Spectral gap of a quantum graph with 14 vertices and 20 wires

The wires are EH, EL, GK, IL of length 1; AJ, BC, BJ, CD, CE, GL, HK, IJ, MN of length 2; AB, AH, DF, DG, FI, FM, KM of length 3. The Hamiltonian is −d²/dx², with ψ continuous and outgoing slopes that add up to zero at each vertex, so λ₁ = 0. Bound the gap λ₂. Which wire's length matters most?

Bounds are rounded outwards (lower ones down, upper ones up). Percentages and ratios come from the printed bounds.

Cutting MN disconnects the graph, so rearrangement compares it only with an interval of the same length 43 (Nicaise): λ₂ ≥ π²/1849 ≥ 0.00533.

From above, take ψ linear on each wire, with A = −6, B = −6, C = −3, D = 1, E = −2, F = 5, G = 1, H = −2, I = −1, J = −5, K = 2, L = −1, M = 9, N = 11.

wire | ℓ | ∫ψ′² | ∫ψ | ∫ψ²
AB | 3 | 0 | −18 | 108
AH | 3 | 16/3 | −12 | 52
AJ | 2 | 1/2 | −11 | 182/3
BC | 2 | 9/2 | −9 | 42
BJ | 2 | 1/2 | −11 | 182/3
CD | 2 | 8 | −2 | 14/3
CE | 2 | 1/2 | −5 | 38/3
DF | 3 | 16/3 | 9 | 31
DG | 3 | 0 | 3 | 3
EH | 1 | 0 | −2 | 4
EL | 1 | 1 | −3/2 | 7/3
FI | 3 | 12 | 6 | 21
FM | 3 | 16/3 | 21 | 151
GK | 1 | 1 | 3/2 | 7/3
GL | 2 | 2 | 0 | 2/3
HK | 2 | 8 | 0 | 8/3
IJ | 2 | 8 | −6 | 62/3
IL | 1 | 0 | −1 | 1
KM | 3 | 49/3 | 33/2 | 103
MN | 2 | 2 | 20 | 602/3
all | 43 | 241/3 | −3/2 | 884

With its mean removed, λ₂ ≤ (241/3)/(884 − (−3/2)²/43) = 41452/456117 ≤ 0.09089.

On all such functions, ∫ψ′² − 0.09∫ψ² has the diagonal (0.9267, 1.123, 1.32, 0.9267, 2.38, 0.73, 1.653, 1.653, 1.653, 1.32, 1.653, 2.38, 0.9267, 0.44) and the off-diagonals −1.015 for ℓ = 1, −0.53 for ℓ = 2 and −0.3783 for ℓ = 3. Of its pivots 0.927, 0.969, 1.03, 0.654, 1.99, 0.499, 1.31, 0.839, 1.33, −0.757, 1.08, 2.56, 0.641, 0.0018, one is negative, so these functions' gap exceeds 0.09. The rest of a general ψ vanishes at the vertices, adds its energy without a cross term, and costs at least π²/9. By Cauchy–Schwarz, 1/λ₂ ≤ 1/0.09 + 9/π², so λ₂ ≥ 0.08317. Dividing the wires into equal elements, the same two arguments give:

length | nodes | lower | upper | width/upper | time
1 | 37 | 0.08597 | 0.08673 | 0.88% | 2 ms
1/2 | 80 | 0.08607 | 0.08627 | 0.23% | 6 ms
1/4 | 166 | 0.086100 | 0.086148 | 0.056% | 20 ms
1/8 | 338 | 0.086106 | 0.086119 | 0.015% | 90 ms

On a wire of length ℓ, a solution of energy k² is fixed by its end values, which allows an exact count. The number of levels below k² is Σ⌊kℓ/π⌋ plus the number of negative Gaussian pivots of the vertex matrix with diagonal Σ cot kℓ and off-diagonals −1/sin kℓ.

Here every kℓ is below π, so only the pivots count.

k | pivots, A to N | count
0.29344 | 3.16, 3.30, 3.52, 2.23, 6.81, 1.68, 4.46, 2.86, 4.51, −2.62, 3.69, 8.71, 2.17, 4.4×10⁻⁵ | 1
0.29345 | 3.16, 3.30, 3.52, 2.23, 6.81, 1.68, 4.46, 2.86, 4.51, −2.63, 3.69, 8.71, 2.17, −0.00012 | 2

The count alone gives 0.0861070 ≤ λ₂ ≤ 0.0861130, and its lower bound is 16 times the first one.

Shortening a wire cannot lower λ₂. Here each in turn loses a length of 1/2.

wire | trial ψ at its vertices | new λ₂ ≥ | new λ₂ ≤ | change of midpoint
KM | 2, 9 | 0.090841 | 0.090842 | +5.5%
FI | 5, −1 | 0.088466 | 0.088467 | +2.7%
AH | −6, −2 | 0.088200 | 0.088201 | +2.4%
CD | −3, 1 | 0.087965 | 0.087966 | +2.2%
DF | 1, 5 | 0.087368 | 0.087369 | +1.5%
FM | 5, 9 | 0.089976 | 0.089977 | +4.5%
HK | −2, 2 | 0.088573 | 0.088574 | +2.9%
IJ | −1, −5 | 0.088975 | 0.088976 | +3.3%
BC | −6, −3 | 0.088386 | 0.088387 | +2.6%
GL | 1, −1 | 0.086886 | 0.086887 | +0.90%
MN | 9, 11 | 0.091173 | 0.091175 | +5.9%
AJ | −6, −5 | 0.087786 | 0.087788 | +1.9%
BJ | −6, −5 | 0.087646 | 0.087647 | +1.8%
CE | −3, −2 | 0.086462 | 0.086464 | +0.41%
EL | −2, −1 | 0.086537 | 0.086538 | +0.50%
GK | 1, 2 | 0.086834 | 0.086836 | +0.84%
AB | −6, −6 | 0.088044 | 0.088046 | +2.2%
DG | 1, 1 | 0.086185 | 0.086186 | +0.09%
EH | −2, −2 | 0.086244 | 0.086245 | +0.16%
IL | −1, −1 | 0.086201 | 0.086203 | +0.11%

Among these, the largest rise is 5.9%, for MN.